A particle in a polyiamond of 26 triangles

·· ·· ·· ·· ·· ·· ▲A ▼B ··
·· ·· ▼C ▲D ▼E ▲F ▼G ·· ··
▲H ·· ▲I ▼J ▲K ▼L ▲M ▼N ▲O
▼P ▲Q ▼R ▲S ▼T ▲U ▼V ▲W ··
·· ·· ▲X ▼Y ·· ▼Z ·· ·· ··

These equilateral triangles of side 1 are joined along their common edges. Bound the lowest eigenvalue λ₁ of the continuum −∇² with hard walls. How much must be known about the higher levels?

Bounds are rounded outwards (lower ones down, upper ones up), and the tabulated levels μ are rounded down and Ritz values up. Gaps come from the printed bounds.

The area is 13√3/2, so Faber–Krahn gives λ₁ ≥ 1.613. Along the three lattice directions, chord lengths ℓ are at most (5, 4, 4) in K and T; (5, 4, 3) in L; (4, 4, 3) in J and U. Each chord costs at least π²/ℓ², |∇ψ|² is 2/3 of the three squared derivatives' sum, and no triangle, listed or not, has a smaller Σ1/ℓ² than the first, so λ₁ ≥ (2π²/3)(1/25 + 1/16 + 1/16) ≥ 1.085.

Crouzeix–Raviart functions are linear on each triangle and match only at edge midpoints. Their lowest level μ obeys μu = 16u − 4s, where s sums u over the other edges of an edge's two triangles. By Collatz–Wielandt, the largest s/u for any positive u on the 28 inner edges bounds μ from below:

edge | u | s | s/u ≤
AB | 4 | 12 | 3.000
AG | 12 | 4 + 37 = 41 | 3.417
CD | 28 | 37 + 59 = 96 | 3.429
DE | 37 | 28 + 59 + 42 = 129 | 3.487
DJ | 59 | 28 + 37 + 54 + 88 = 207 | 3.509
EF | 42 | 37 + 37 + 73 = 147 | 3.500
FG | 37 | 12 + 42 + 73 = 127 | 3.433
FL | 73 | 42 + 37 + 97 + 80 = 256 | 3.507
HP | 3 | 10 | 3.334
IJ | 54 | 59 + 40 + 88 = 187 | 3.463
IR | 40 | 54 + 30 + 55 = 139 | 3.475
JK | 88 | 59 + 54 + 97 + 99 = 309 | 3.512
KL | 97 | 73 + 88 + 99 + 80 = 340 | 3.506
KT | 99 | 88 + 97 + 80 + 82 = 347 | 3.506
LM | 80 | 73 + 97 + 45 + 65 = 280 | 3.500
MN | 45 | 80 + 65 + 13 = 158 | 3.512
MV | 65 | 80 + 45 + 65 + 38 = 228 | 3.508
NO | 13 | 45 | 3.462
PQ | 10 | 3 + 30 = 33 | 3.300
QR | 30 | 40 + 10 + 55 = 105 | 3.500
RS | 55 | 40 + 30 + 80 + 42 = 192 | 3.491
ST | 80 | 99 + 55 + 42 + 82 = 278 | 3.475
SY | 42 | 55 + 80 + 12 = 147 | 3.500
TU | 82 | 99 + 80 + 65 + 42 = 286 | 3.488
UV | 65 | 65 + 82 + 42 + 38 = 227 | 3.493
UZ | 42 | 82 + 65 = 147 | 3.500
VW | 38 | 65 + 65 = 130 | 3.422
XY | 12 | 42 | 3.500

So μ ≥ 16 − 4×309/88 = 43/22, from JK. Liu's bound 1/λ₁ ≤ 1/μ + (0.1893h)² allows for what such functions miss on triangles of side h. With h = 1 it gives λ₁ ≥ 1.826. From above, take a continuous piecewise linear ψ with these values on the lattice with h = 1/2, where dots lie on the wall:

                             ·   ·   ·
                           ·   0   ·
         ·   ·   ·   ·   ·   1   ·
           ·   4   8   8   4   ·
     ·       ·  12  16  13   ·   ·   ·
   ·   ·   ·  11  19  20  13   5   1   ·
 ·   0   ·   8  16  20  17  10   ·   ·   ·
   ·   1   4   9  13  13  10   4   ·
     ·   ·   ·   5   ·   5   ·   ·   ·
           ·   1   ·   ·   ·
         ·   ·   ·       ·

With Σψ² = 3519 and Σψψ′ = 8700 over neighbouring pairs, λ₁ ≤ 32(10557 − 8700)/(10557 + 8700) ≤ 3.086. On finer meshes, the same two methods give:

h | edges | μ | lower | upper | gap/upper | time
1/2 | 134 | 2.4136 | 2.362 | 3.079 | 23% | 7 ms
1/4 | 580 | 2.577 | 2.562 | 2.827 | 9.4% | 10 ms
1/8 | 2408 | 2.644 | 2.640 | 2.743 | 3.8% | 30 ms
1/16 | 9808 | 2.671 | 2.670 | 2.712 | 1.5% | 0.3 s (also bounding λ₂ to λ₅)

The finest mesh also proves λ₂ ≥ ρ = 6.2. For a normalized trial state u of energy Λ < ρ and a field σ with div σ = −Λu, let η² = ∫|σ − ∇u|². Lehmann–Goerisch gives 1/λ₁ ≤ 1/Λ + ρη²/(Λ²(ρ − Λ)).

degree | triangles | η² | lower | upper Λ | gap/upper | time
2 | 104 | 0.077 | 2.61 | 2.75 | 5.1% | 10 ms
4 | 104 | 0.020 | 2.668 | 2.703 | 1.3% | 10 ms
2 | 272, graded | 0.0106 | 2.681 | 2.700 | 0.70% | 10 ms
4 | 440, graded | 9.3×10⁻⁵ | 2.69059 | 2.69076 | 0.0063% | 50 ms

Keep degree 4 without grading, whose lowest Ritz values are 2.703, 6.294, 6.516 and 10.71. With n states, ρ must bound level n + 1 and exceed the n-th of these.

n | source of ρ | ρ | λ₁ ≥ | gap/2.703
1 | two equal discs (Krahn–Szegő) | 3.22 | 2.58 | 4.6%
1 | h = 1/2 | 5.25 | 2.662 | 1.5%
1 | h = 1/4 | 5.88 | 2.666 | 1.4%
1 | h = 1/16 | 6.20 | 2.668 | 1.3%
2 | h = 1/16 | 6.46 | 2.669 | 1.3%
4 | h = 1/16 | 11.5 | 2.676 | 1.0%